The one-dimensional soft-Coulomb model of Li–H

Four electrons on a continuous line repel by w(r) = 1/√(r² + 2.25), in atomic units. Fixed nuclei of charges 3 and 1 at x = −3 and 3 attract each with v(x) = −3/√((x + 3)² + 2.25) − 1/√((x − 3)² + 2.25). E is the lowest singlet, and E′ the lowest triplet. Nuclear repulsion is not included.

Bounds, including those on v, orbital energies and Onsager's cost, are rounded outwards (lower ones down, upper ones up). Gaps and the percentage recovered come from the printed numbers.

Cutting the line at ±21 with Neumann conditions can only lower E, and v ≥ −0.208 outside. With one, two, three or four electrons out there, their repulsion dropped and the rest bounded as below, the energy is at least −3.681 − 0.208 = −3.889, −3.043 − 2 × 0.208 = −3.459, −1.790 − 3 × 0.208 = −2.414 or −4 × 0.208 = −0.832. So a lower bound for |x| < 21 holds on the whole line, up to −3.889.

At the nuclei, v(−3) = −2 − 1/√38.25 = −2.162 and v(3) = −3/√38.25 − 2/3 = −1.152. Inside the cuts, orbitals 1 to 6 have energies of at least −1.790, −1.228, −1.011, −0.836, −0.647, −0.508. Dropping w gives E ≥ −2 × 1.790 − 2 × 1.228 = −6.036.

Onsager: w is positive definite, so the four electrons with countercharges 2.2 and 0.9 at −3 and 3 have energy ≥ 0, self-terms included. In place of their repulsion, v becomes −0.8/√((x + 3)² + 2.25) − 0.1/√((x − 3)² + 2.25), at a cost of ½(4 + 2.2² + 0.9²)w(0) + 1.98w(6) ≤ 3.537. The new levels inside the cuts give E ≥ −2 × 0.386 − 2 × 0.188 − 3.537 = −4.685, recovering 65% of w's effect (about 2.09).

A preliminary trial state gives E ≤ −3.94. Bazley's inequality w ≥ P[P(w + c)⁻¹P]⁻¹P − c holds for any projection P and shift c > 0. If P keeps the orbital products with energy under the cutoff −3.94 + 6c, all others stay at or above −3.94, and a finite matrix gives the bound. Projected singly, the pairs in the orbitals (1,1,2,2), even or odd under exchange, would trade means for harmonic means:
pair | number | ⟨w⟩ | 1/⟨1/(w + 0.1)⟩ − 0.1
(1,1) even | 1 | 0.548 | 0.525
(1,2) odd | 3 | 0.432 − 0.055 ≈ 0.377 | 0.350
(1,2) even | 1 | 0.432 + 0.055 ≈ 0.487 | 0.445
(2,2) even | 1 | 0.409 | 0.351
First order is about −6.036 + 0.548 + 3 × 0.377 + 0.487 + 0.409 ≈ −3.461. The cutoff −3.34 keeps 613 singlets and gives −3.948. The best trial state's main configurations in the first eight orbitals have these uncertified weights.
orbitals | energy | in that matrix's lowest state | in the best trial state
(1,1,2,3) | −2 × 1.790 − 1.228 − 1.011 = −5.819 | 0.4730 | 0.4721
(1,1,2,4) | −2 × 1.790 − 1.228 − 0.836 = −5.644 | 0.2293 | 0.2283
(1,1,2,2) | −2 × 1.790 − 2 × 1.228 = −6.036 | 0.1071 | 0.1069
(1,1,3,4) | −2 × 1.790 − 1.011 − 0.836 = −5.427 | 0.0502 | 0.0507
(1,1,2,5) | −2 × 1.790 − 1.228 − 0.647 = −5.455 | 0.0254 | 0.0250
(1,1,3,6) | −2 × 1.790 − 1.011 − 0.508 = −5.099 | 0.0206 | 0.0208
(1,1,2,6) | −2 × 1.790 − 1.228 − 0.508 = −5.316 | 0.0183 | 0.0182
all others | – | 0.0761 | 0.0780

Rayleigh–Ritz with walls at ±21 gives upper bounds, and gaps are relative to w's effect, 2.09.
c | cutoff | Neumann states | lower | upper | gap | time
0.1 | −3.34 | 613 | −3.9478 | −3.9451 | 0.13% | 1.4 s
0.2 | −2.74 | 1544 | −3.9465 | −3.9453 | 0.057% | 3.8 s
At the fixed cutoff −3.34, c = 0.005 gives −3.9486, c = 0.05 gives −3.9482, c = 0.1 gives −3.9478 and c = 0.11 gives only the omitted states' −3.34 − 6 × 0.11 = −4. Altogether −3.9465 ≤ E ≤ −3.9453.

The same method encloses the other state.
state | bound without w (inside the cuts) | main orbitals and weight | lower | upper | minus E
lowest triplet | −5.819 | (1,1,2,3), 58% | −3.9219 | −3.9200 | [0.0234, 0.0265]

Moving the two nuclei gives:
distance | nuclear repulsion | that plus E | E′ − E
5 | 3w(5) = 0.5747 | [−3.4771, −3.4746] | [0.0452, 0.0525]
5.5 | 3w(5.5) = 0.5262 | [−3.4694, −3.4668] | [0.0316, 0.0390]
6 | 3w(6) = 0.48507 | [−3.4615, −3.4602] | [0.0234, 0.0265]
6.5 | 3w(6.5) = 0.4497 | [−3.4574, −3.4546] | [0.0121, 0.0200]
7.5 | 3w(7.5) = 0.3922 | [−3.4528, −3.4477] | [0.0016, 0.0120]
The total rises at each step outwards.